A quantum dot of twelve unit cubes in two layers

Layer 1:
· · A B
C D E F
G H I J

Layer 2:
· · · ·
· · · ·
K L · ·

Layers are stacked along z, with x to the right and y up the page. Bound the lowest eigenvalue λ of the continuum −∇² in the union of A to L, with ψ = 0 on its surface. How much does λ rise when one cube is removed?

Bounds, including those on each rise, are rounded outwards (lower ones down, upper ones up). Gaps and rises come from the printed bounds.

Enlarging the dot lowers λ, so the enclosing 4×3×2 box gives λ ≥ π²(1/16 + 1/9 + 1/4) ≥ 4.180. The ball of the same volume 12, with a radius just under 1.4203, lies lower too (Faber–Krahn), so λ ≥ π²/1.4203² ≥ 4.892. Along a wall-to-wall chord of length ℓ, the kinetic energy is at least π²/ℓ² per unit probability. Summed over the axis-parallel chords through a point, 1/ℓ² is 1/16 + 1/4 + 1/4 = 9/16 in G and H; 1/16 + 1/9 + 1 = 169/144 in E, F, I and J; 1/16 + 1/4 + 1 = 21/16 in C and D; 1/9 + 1/4 + 1 = 49/36 in A and B; 1/4 + 1/4 + 1 = 3/2 in K and L. So λ ≥ 9π²/16 ≥ 5.551.

A plane section, which costs at least its own lowest level (certified separately), can replace two of the chords. Each cube then pays for its section and for the chord normal to it.

normal | sections and their lower bounds | a cheapest cube | λ ≥
x | CGK, DHL 9.58; AEI, BFJ 10.96 | C: 9.58 + π²/16 | 10.19
y | GHIJKL 4.69; CDEF 10.48; AB 12.33 | I: 4.69 + π²/9 | 5.78
z | ABCDEFGHIJ 2.53; KL 12.33 | G: 2.53 + π²/4 | 4.99

The inscribed 4×2×1 box CDEFGHIJ gives λ ≤ 21π²/16 ≤ 12.96. A better trial state mixes the normalized ground states of three boxes, each extended by zero: u₁ on CDEFGHIJ (4×2×1, level 12.96), u₂ on ABEFIJ (2×3×1, level 13.44) and u₃ on GHKL (2×1×2, level 14.81). Where they overlap, (∫uᵢuⱼ, ∫∇uᵢ·∇uⱼ) is (0.486, 5.64) for u₁u₂; (0.216, 1.21) for u₁u₃. These are rounded to the safe side, and ψ = 10u₁ + 2u₂ + 5u₃ has ∫ψ² ≥ 170.04 and ∫|∇ψ|² ≤ 2066.61, so λ ≤ 12.16.

Hersch's method gives each shared face its own number p, and adds p∫ψ² over that face to the energy on one side and −p∫ψ² on the other, which changes nothing in total. Each cube then separates into intervals with these Robin coefficients at their ends (∞ at walls), and λ is at least the lowest cube's level. The table gives each interval's two coefficients and its ground state, with rounded constants and coordinates measured within the cube, and adds up the exact levels, each rounded down.

cube | x ends: ground state | y | z | level ≥
A | (∞, 1): sin(2.03x) | (−1.9, ∞): sinh(1.80(1−y)) | (∞, ∞): sin(πz) | 4.11 − 3.24 + 9.86 = 10.73
B | (−1, ∞): (1−x) | (−0.7, ∞): sin(0.921(1−y)) | (∞, ∞): sin(πz) | 0.84 + 9.86 = 10.70
C | (∞, −0.3): sin(1.35x) | (−1.3, ∞): sinh(0.978(1−y)) | (∞, ∞): sin(πz) | 1.82 − 0.96 + 9.86 = 10.72
D | (0.3, 0.5): cos(0.861x − 0.34) | (−1, ∞): (1−y) | (∞, ∞): sin(πz) | 0.74 + 9.86 = 10.60
E | (−0.5, 1.1): sin(0.204(1−x) + 0.18) | (−0.3, 1.9): sin(0.813(1−y) + 0.40) | (∞, ∞): sin(πz) | 0.04 + 0.66 + 9.86 = 10.56
F | (−1.1, ∞): sinh(0.553(1−x)) | (0.4, 0.7): cos(0.995y − 0.38) | (∞, ∞): sin(πz) | −0.31 + 0.99 + 9.86 = 10.54
G | (∞, −0.4): sin(1.26x) | (∞, 1.3): sin(2.12y) | (∞, 1.3): sin(2.12z) | 1.59 + 4.49 + 4.49 = 10.57
H | (0.4, 1.5): cos(1.21x − 0.32) | (∞, 1): sin(2.03y) | (∞, 1.7): sin(2.22z) | 1.46 + 4.11 + 4.94 = 10.51
I | (−1.5, 1.2): cosh(1.52(1−x) + 1.1) | (∞, 0.3): sin(1.74y) | (∞, ∞): sin(πz) | −2.31 + 3.03 + 9.86 = 10.58
J | (−1.2, ∞): sinh(0.790(1−x)) | (∞, −0.4): sin(1.26y) | (∞, ∞): sin(πz) | −0.63 + 1.59 + 9.86 = 10.82
K | (∞, −0.4): sin(1.26x) | (∞, ∞): sin(πy) | (−1.3, ∞): sinh(0.978(1−z)) | 1.59 + 9.86 − 0.96 = 10.49
L | (0.4, ∞): sin(1.79(1−x)) | (∞, ∞): sin(πy) | (−1.7, ∞): sinh(1.55(1−z)) | 3.20 + 9.86 − 2.42 = 10.64

Hence λ ≥ 10.49, set by K, which beats the planes' 10.19. Subdividing tightens this. Each row below uses the optimal p on its grid for the lower bound, and Rayleigh–Ritz with piecewise triquadratic functions for the upper one. Graded parts grow as 1:3:5 from both ends.

parts per side | numbers p | functions | lower | upper | gap/upper | time
1 | 16 | 33 | 10.58 | 11.59 | 8.7% | 10 ms
2 equal | 208 | 483 | 10.82 | 11.43 | 5.3% | 40 ms
4 equal | 1984 | 4935 | 11.07 | 11.35 | 2.5% | 0.5 s
4 graded | 1984 | 4935 | 11.13 | 11.34 | 1.9% | 0.5 s
6 graded | 7056 | 17963 | 11.220 | 11.317 | 0.86% | 3.0 s

Removing a cube can only raise λ. The same method encloses the new level, here for seven of the cubes, favouring the well-occupied ones, beside the (uncertified) probability that each held before. Rises are measured from [11.220, 11.317].

removed | probability | lower | upper | rise
D | 15% | 13.29 | 13.35 | 17% to 19%
E | 7.3% | 11.65 | 11.88 | 2.9% to 5.9%
G | 17% | 12.33 | 12.43 | 8.9% to 11%
H | 34% | 13.11 | 13.16 | 15% to 18%
I | 6.6% | 11.85 | 12.06 | 4.7% to 7.5%
J | 0.7% | 11.20 | 11.42 | at most 1.8%
K | 4.8% | 11.91 | 12.05 | 5.2% to 7.4%